Two-dimensional He in a trap, odd under reflection: from a local energy fitted at a few configurations to a proof

Electrons 1 and 2 move in the xy plane around a fixed nucleus of charge 2. Their distances from it are a and b, and from each other u, and ∇ acts on the coordinates of both. A harmonic trap of frequency 2 pulls both towards the nucleus. E is the lowest level with orbital angular momentum 0 whose spatial wave function is odd under y → −y. In atomic units
  H = −∇²/2 + V, with V = −2/a − 2/b + 1/u + 2a² + 2b².
A large variational calculation gives E ≈ 3.41076 (computed). The task is to prove a lower bound without a basis set.

The configurations are |a − b| ≤ u ≤ a + b. The cosines of the triangle's angles at 1, 2 and the nucleus are c₁ = (a² + u² − b²)/(2au), c₂ = (b² + u² − a²)/(2bu) and c = (a² + b² − u²)/(2ab). The Cartesian coordinates x₁, y₁, x₂, y₂ are measured from the nucleus. The lowest state is unique and has no nodes beyond those that its symmetry forces, so it is χ times a function of a, b and u that is symmetric in a and b, where χ = x₁y₂ − y₁x₂. As ∇²χ = 0, ∇²(χf) = χΔf, where Δf = ∇²f + 2∇χ·∇f/χ. Then
  |∇a|² = 1, |∇b|² = 1, |∇u|² = 2, ∇a·∇b = 0, ∇a·∇u = c₁, ∇b·∇u = c₂, Δa = 3/a, Δb = 3/b, Δu = 6/u.

The local energy of φ = χ exp(−S) is
  W = Hφ/φ = V + ΔS/2 − |∇S|²/2.
For any state ψ of this form, integration by parts gives ⟨ψ|H − W|ψ⟩ = ∫|∇ψ − ψ∇φ/φ|²/2 ≥ 0, so E ≥ inf W (Barta's inequality). Here S must be finite inside the region. It may have cusps, but no kink across a surface, which would add a delta function to W. It is easy to choose the coefficients that maximize the lowest W on a sample of configurations, but that proves nothing, since the optimum tends to push W down wherever it is not sampled. So minimize W numerically to find a counterexample, a simple configuration where W is lower, add it to the sample, and optimize again. The coefficients are rounded one at a time, optimizing the rest again. Rounding can lower W a little. The final bound is a round number just below inf W, and its gap to E comes from the printed numbers. Where W can diverge, the constraint is that its leading coefficient is not negative. Limits are for ε → 0⁺.

Take S = α(a + b) + βu + γ(a² + b²) + δ(ln(1 + a²) + ln(1 + b²)) + ηab/(a + b), for which
  ∂S/∂a = α + 2γa + 2δa/(1 + a²) + ηb/(a + b) − ηab/(a + b)²,
  ∂S/∂b = α + 2γb + 2δb/(1 + b²) + ηa/(a + b) − ηab/(a + b)²,
  ∂S/∂u = β,
  ΔS = 3α/a + 3α/b + 6β/u + 16γ + 8δ/(1 + a²) − 4δa²/(1 + a²)² + 8δ/(1 + b²) − 4δb²/(1 + b²)² + 3ηa/(b(a + b)) + 3ηb/(a(a + b)) − 5ηa/(a + b)² − 5ηb/(a + b)² + 4ηab/(a + b)³.
The last two terms of S were picked by scanning about 30 simple ones, with constants sized from the variational wave function. That scan already optimized S over all configurations, and proved E ≥ 3.3 with
  S = 1.207(a + b) − 0.136u + 0.81(a² + b²) − 0.17(ln(1 + a²) + ln(1 + b²)) + 0.17ab/(a + b).
Here the coefficients are found again from a sample, and the known optimum's gap to E sets how finely to round, and when to stop.

Begin with a sample of typical configurations, drawn at random from the variational wave function and moved to the nearest points of a coarse grid:
  a = 1.5, b = 1, u = 2 (104° apart as seen from the nucleus): W ≈ 3.6667 + 2.5α + 1.5β + 8γ + 2.3047δ + 0.492η − (α + 0.78125β + 2.5γ + 0.96154δ + 0.26η)² − (0.62422β + 0.075094γ − 0.0057765δ − 0.015019η)² − (0.49433γ − 0.038025δ − 0.098866η)²
  a = 0.75, b = 0.75, u = 1.5 (in line on opposite sides of the nucleus): W ≈ −2.4167 + 4α + 2β + 8γ + 4.1984δ + 0.66667η − (α + β + 1.5γ + 0.96δ + 0.25η)²
  a = 0.75, b = 0.5, u = 0.75 (71° apart as seen from the nucleus): W ≈ −3.7083 + 5α + 4β + 8γ + 4.9792δ + 0.984η − (α + 0.55556β + 1.25γ + 0.88δ + 0.26η)² − (0.83148β + 0.066815γ + 0.021381δ − 0.026726η)² − (0.24091γ + 0.07709δ − 0.096362η)²
  a = 1.1, b = 0.6, u = 1.5 (121° apart as seen from the nucleus): W ≈ −1.3448 + 3.8636α + 2β + 8γ + 3.8664δ + 0.89702η − (α + 0.85859β + 1.7γ + 0.93891δ + 0.27163η)² − (0.51267β + 0.078811γ + 0.0089153δ − 0.02318η)² − (0.49375γ + 0.055854δ − 0.14522η)²
  a = 0.75, b = 0.75, u = 0.5 (39° apart as seen from the nucleus): W ≈ −1.0833 + 4α + 6β + 8γ + 4.1984δ + 0.66667η − (α + 0.33333β + 1.5γ + 0.96δ + 0.25η)² − (0.94281β)²
  a = 1, b = 0.75, u = 1.25 (90° apart as seen from the nucleus): W ≈ −0.74167 + 3.5α + 2.4β + 8γ + 3.5992δ + 0.63703η − (α + 0.7β + 1.75γ + 0.98δ + 0.2551η)² − (0.71414β + 0.035007γ + 0.0028006δ − 0.010002η)² − (0.24754γ + 0.019803δ − 0.070725η)²

Round 1. The best coefficients for the sample are about η = −3.5, δ = 10.5, γ = 0.64, β = −0.768 and α = −7.97, and the lowest W in it is then 5.014. That is above the computed E, so W must be lower somewhere else.
A counterexample is a = 0.5ε, b = 0.5ε, u = ε (both at the nucleus, in line on opposite sides of the nucleus), where
  εW → 6α + 3β + η − 7.
With these coefficients that is −61, so W → −∞. Add it to the sample.

Round 2. The best coefficients for the sample are about η = −3.9, δ = −0.59, γ = 1.185, β = −0.482 and α = 2.058, and the lowest W in it is then 3.900. That is above the computed E, so W must be lower somewhere else.
A counterexample is a = 9 + ε, b = ε, u = 9 (electron 2 at the nucleus, in line on the same side of the nucleus), where
  εW → 3α/2 + 3η/2 − 2.
With these coefficients that is −4.8, so W → −∞. Add it to the sample.

Round 3. The best coefficients for the sample are about η = 0.14, δ = −0.48, γ = 0.953, β = −0.1 and α = 1.1934, and the lowest W in it is then 3.419. That is above the computed E, so W must be lower somewhere else.
A counterexample is a = 1.5ε, b = 0.5ε, u = 2ε (both at the nucleus, in line on opposite sides of the nucleus), where
  εW → 4α + 3β/2 + 23η/16 − 29/6.
With these coefficients that is −0.0085, so W → −∞. Add it to the sample.

Round 4. The best coefficients for the sample are about η = 0.14, δ = −0.51, γ = 0.964, β = −0.094 and α = 1.194, and the lowest W in it is then 3.418. That is above the computed E, so W must be lower somewhere else.
A counterexample is a = 1.065ε, b = 0.065ε, u = 1.13ε (both at the nucleus, in line on opposite sides of the nucleus), where
  εW tends to about 24.485α + 2.6549β + 19.714η − 31.762.
With these coefficients that is −0.016, so W → −∞. Add it to the sample.

Round 5. The best coefficients for the sample are about η = 0.13, δ = −0.49, γ = 0.954, β = −0.1 and α = 1.204, and the lowest W in it is then 3.419. That is above the computed E, so W must be lower somewhere else.
A counterexample is a = 7, b = 7, u = 2 (16° apart as seen from the nucleus), where
  W ≈ 195.93 + 0.42857α + 1.5β + 8γ + 0.0816δ + 0.071429η − (α + 0.14286β + 14γ + 0.28δ + 0.25η)² − (0.98974β)².
With these coefficients that is −4.66. Add it to the sample.

Round 6. The best coefficients for the sample are about η = 0.12, δ = −0.43, γ = 0.93, β = −0.115 and α = 1.2134, and the lowest W in it is then 3.418. That is above the computed E, so W must be lower somewhere else.
A counterexample is a = 4, b = 4, u = 2 (29° apart as seen from the nucleus), where
  W ≈ 63.5 + 0.75α + 1.5β + 8γ + 0.249δ + 0.125η − (α + 0.25β + 8γ + 0.471δ + 0.25η)² − (0.968β)².
With these coefficients that is 0.13. Add it to the sample.

Round 7. The best coefficients for the sample are about η = 0.11, δ = −0.35, γ = 0.898, β = −0.134 and α = 1.224, and the lowest W in it is then 3.416.
A counterexample is a = 3, b = 3, u = 2 (39° apart as seen from the nucleus), where
  W ≈ 35.167 + α + 1.5β + 8γ + 0.44δ + 0.16667η − (α + 0.33333β + 6γ + 0.6δ + 0.25η)² − (0.94281β)².
With these coefficients that is 2.456. Add it to the sample.

Round 8. The best coefficients for the sample are about η = 0.1, δ = −0.3, γ = 0.877, β = −0.146 and α = 1.234, and the lowest W in it is then 3.414.
A counterexample is a = 2.2, b = 2.2, u = 1.3 (34° apart as seen from the nucleus), where
  W ≈ 18.311 + 1.3636α + 2.3077β + 8γ + 0.80221δ + 0.22727η − (α + 0.29545β + 4.4γ + 0.75342δ + 0.25η)² − (0.95536β)².
With these coefficients that is 2.926. Add it to the sample.

Round 9. The best coefficients for the sample are about η = 0.11, δ = −0.27, γ = 0.859, β = −0.143 and α = 1.225, and the lowest W in it is then 3.403.
A counterexample is a = 1.2, b = 0.2, u = 1 (in line on the same side of the nucleus), where
  W ≈ −7.7067 + 8.75α + 3β + 8γ + 4.9278δ + 4.9964η − (α + 1.4γ + 0.68411δ + 0.37755η)² − (β + γ + 0.2995δ − 0.35714η)².
With these coefficients that is 3.101. Add it to the sample.

Round 10. The best coefficients for the sample are about η = 0.21, δ = −0.28, γ = 0.86, β = −0.136 and α = 1.2046, and the lowest W in it is then 3.382.
A counterexample is a = 0.3, b = 0.3, u = 0.6 (in line on opposite sides of the nucleus), where
  W ≈ −11.307 + 10α + 5β + 8γ + 7.0364δ + 1.6667η − (α + β + 0.6γ + 0.55046δ + 0.25η)².
With these coefficients that is 3.120. Add it to the sample.

Round 11. The best coefficients for the sample are about η = 0.12, δ = −0.333, γ = 0.852, β = −0.142 and α = 1.304, and the lowest W in it is then 3.372.
A counterexample is a = 1.5, b = 0.5, u = 1 (in line on the same side of the nucleus), where
  W ≈ 0.6667 + 4α + 3β + 8γ + 3.685δ + 1.438η − (α + 2γ + 0.8615δ + 0.3125η)² − (β + γ + 0.06154δ − 0.25η)².
With these coefficients that is 3.173. Add it to the sample.

Round 12. The best coefficients for the sample are about η = 0.13, δ = −0.22, γ = 0.803, β = −0.142 and α = 1.252, and the lowest W in it is then 3.332.
A counterexample is a = 0.5, b = 0.5, u = 1 (in line on opposite sides of the nucleus), where
  W ≈ −6 + 6α + 3β + 8γ + 5.76δ + η − (α + β + γ + 0.8δ + 0.25η)².
With these coefficients that is 3.242. Add it to the sample.

Round 13. The best coefficients for the sample are about η = 0.15, δ = −0.17, γ = 0.807, β = −0.143 and α = 1.214, and the lowest W in it is then 3.314.
A counterexample is a = 1.3, b = 0.3, u = 1 (in line on the same side of the nucleus), where
  W ≈ −3.645 + 6.154α + 3β + 8γ + 4.538δ + 2.907η − (α + 1.6γ + 0.7585δ + 0.3477η)² − (β + γ + 0.208δ − 0.3125η)².
With these coefficients that is 3.282. Add it to the sample.

Round 14. The best coefficients for the sample are about η = 0.18, δ = −0.18, γ = 0.817, β = −0.137 and α = 1.206, and the lowest W in it is then 3.308.
No configuration is much lower now. With S = 1.206(a + b) − 0.137u + 0.817(a² + b²) − 0.18(ln(1 + a²) + ln(1 + b²)) + 0.18ab/(a + b), the inequality W ≥ 3.29, with its denominators cleared, was verified rigorously for all configurations by Bernstein subdivision. That proves E ≥ 3.29, which leaves a gap of 0.12 to the computed E. This bound is worse than the 3.3 that the scan had already proved. Without rounding, the lowest W in the sample could reach 3.310 (computed). So no coefficients can give more than about that, and the rest of the gap needs more terms.